²³Na in the d5/2–s1/2–d3/2 shell model with a contact force, spin 1/2

²³Na is modelled as three protons and four neutrons outside an inert ¹⁶O core, in the finite basis of the orbits 0d5/2, 1s1/2 and 0d3/2 at ε = 0, 0.9 and 5.1 MeV. They interact only through the contact force −C b³ δ(r₁ − r₂), for oscillator orbitals of length b, with C = 60 MeV. Bound E, the lowest of the 1,089 levels with spin I = 1/2.

Bounds are rounded outwards (lower ones down, upper ones up). Gaps come from the printed numbers, and each set of other percentages is rounded to sum to 100%, counting any unlisted rest.

Diagonal elements of the interaction V, in MeV:
d5/2–d5/2, J = 0…5: −3.00, −1.63, −0.69, −0.91, −0.29, −1.43
d5/2–s1/2, J = 2, 3: −0.48, −1.19 (T = 0) and −0.71, 0 (T = 1)
d5/2–d3/2, J = 1…4: −3.60, −1.43, −0.74, −1.43 (T = 0) and 0, −0.34, 0, −1.14 (T = 1)
s1/2–s1/2, J = 0, 1: −2.44, −2.44
s1/2–d3/2, J = 1, 2: −1.19, −0.71 (T = 0) and 0, −0.48 (T = 1)
d3/2–d3/2, J = 0…3: −2.00, −1.20, −0.40, −1.20
Between J = 0 pairs in d5/2, s1/2, d3/2, V ≈ [−3.00, −1.03, −2.45; −1.03, −2.44, −0.84; −2.45, −0.84, −2.00].

Average over all determinants of protons (d5/2)³, neutrons (d5/2)⁴. Pair counts times means of the unrounded V, isospin 0 then 1, are 7·(−1.286) + 14·(−0.600) for d5/2–d5/2. With Σε = 0, this centroid, taken without regard to spin, is −17.40.

H is the sum over 21 pairs of V + (ε₁ + ε₂)/6, whose lowest eigenvalues, with their (J, T), are at least −5.045 (0, 1), −4.985 (1, 0), −1.996 (3, 0) and −1.754 (2, 1). So E ≥ 21·(−5.045) ≥ −105.95. By Sasaki's bound one pair state holds at most (7 − 1)/2 = 3 pairs, so filling the multiplets gives E ≥ 9·(−5.045) + 9·(−4.985) + 3·(−1.996) ≥ −96.26.

Minimizing ⟨H⟩ over two-body density matrices that obey necessary conditions gives a lower bound. Coupled to good angular momentum, the matrix has 63 entries, with ⟨I²⟩ = 3/4 and ⟨T²⟩ ≥ 3/4. D, Q and G require ⟨O†O⟩ ≥ 0 for O = aa, a†a† and a†a, and T1 and T2 require ⟨O†O + OO†⟩ ≥ 0 for a†a†a† and a†a†a, in blocks labelled by the rank and isospin of O. Where a row's optimum clearly violates a block not yet imposed, one is named.
conditions | blocks, largest size | E ≥ | gap | violated eigenvalue | time
D | 10, 5 | −77.65 | 566% | G(1, 0): −2.1 | 30 ms
DQ | 20, 5 | −77.65 | 566% | G(1, 0): −2.1 | 40 ms
DG | 22, 8 | −33.94 | 83% | T2(3/2, 1/2): −0.15 | 70 ms
DQG | 32, 8 | −33.94 | 83% | T2(3/2, 1/2): −0.15 | 70 ms
+T1 | 45, 22 | −33.94 | 83% | T2(3/2, 1/2): −0.15 | 0.1 s
+T2 | 60, 66 | −30.84 | 49% | – | 0.8 s
From above, diagonalization (13,029 states, 1 s) gives −26.45. So −30.84 ≤ E ≤ −26.45 MeV, with the lower bound from the +T2 row, whose own certificate isn't printed. Gaps to that upper bound are shares of 9.05 MeV, the trial state's gain below the centroid.

In the trial state, the DQG certificate's squares make up its gap of 7.49 MeV (G 66%, D 34%). Of its 12 G blocks, these matter most. Listed, from unrounded values, are the lowest eigenvalue at the DQ optimum, the MeV lost if the block is dropped, its squares' value in the trial state, and the main transitions in its leading square.
block | eigenvalue | loss | value | transitions
(1, 0) | −2.15 | 6.3 | 0.53 | 47% d3/2→d5/2, 31% d3/2→d3/2, 13% s1/2→s1/2
(3, 0) | −1.08 | 4.9 | 0.69 | 33% d3/2→d5/2, 32% d5/2→d5/2, 31% d3/2→d3/2
(1, 1) | −0.74 | 3.2 | 1.58 | 46% d3/2→d5/2, 20% d5/2→d5/2, 17% s1/2→s1/2
(2, 0) | −1.19 | 2.9 | 1.24 | 48% d3/2→s1/2, 23% s1/2→d5/2, 21% d5/2→s1/2
(3, 1) | −0.13 | 0.15 | 0.60 | 36% d5/2→d5/2, 26% d3/2→d5/2, 19% d5/2→s1/2
(2, 1) | −0.21 | 0.040 | 0.15 | 37% d3/2→d5/2, 31% d3/2→s1/2, 12% s1/2→d5/2
(4, 0) | −0.56 | 0.027 | 0.09 | 80% d3/2→d5/2, 20% d5/2→d3/2
(0, 1) | −0.53 | 0.0079 | 0.02 | 81% d3/2→d3/2, 19% d5/2→d5/2

The orbits' occupations (uncertified), and the number of pairs in the fullest J = 0 isotriplet:
optimum | d5/2 | s1/2 | d3/2 | pairs
DQ | 4.07 | 1.86 | 1.07 | 13.50
DQG | 4.69 | 1.56 | 0.75 | 2.29
+T1 | 4.69 | 1.56 | 0.75 | 2.29
+T2 | 4.99 | 1.37 | 0.64 | 2.43
diagonalization | 4.37 | 2.07 | 0.57 | 2.07

The lowest level of each of these spins, with the same H, has these two lower bounds and upper bound:
I | DQG | +T2 | E ≤
1/2 | −33.94 | −30.84 | −26.45
3/2 | −33.73 | −30.70 | −25.83
5/2 | −33.33 | −30.28 | −26.80
7/2 | −32.74 | −29.57 | −24.27
9/2 | −31.95 | −28.53 | −24.21
11/2 | −30.94 | −27.13 | −21.85
13/2 | −29.68 | −25.34 | −21.96
These figures can't order I = 1/2, 3/2, 7/2, 9/2 or 11/2 against I = 5/2. Above the I = 5/2 level, I = 13/2 lies at 1.46 to 8.32 MeV.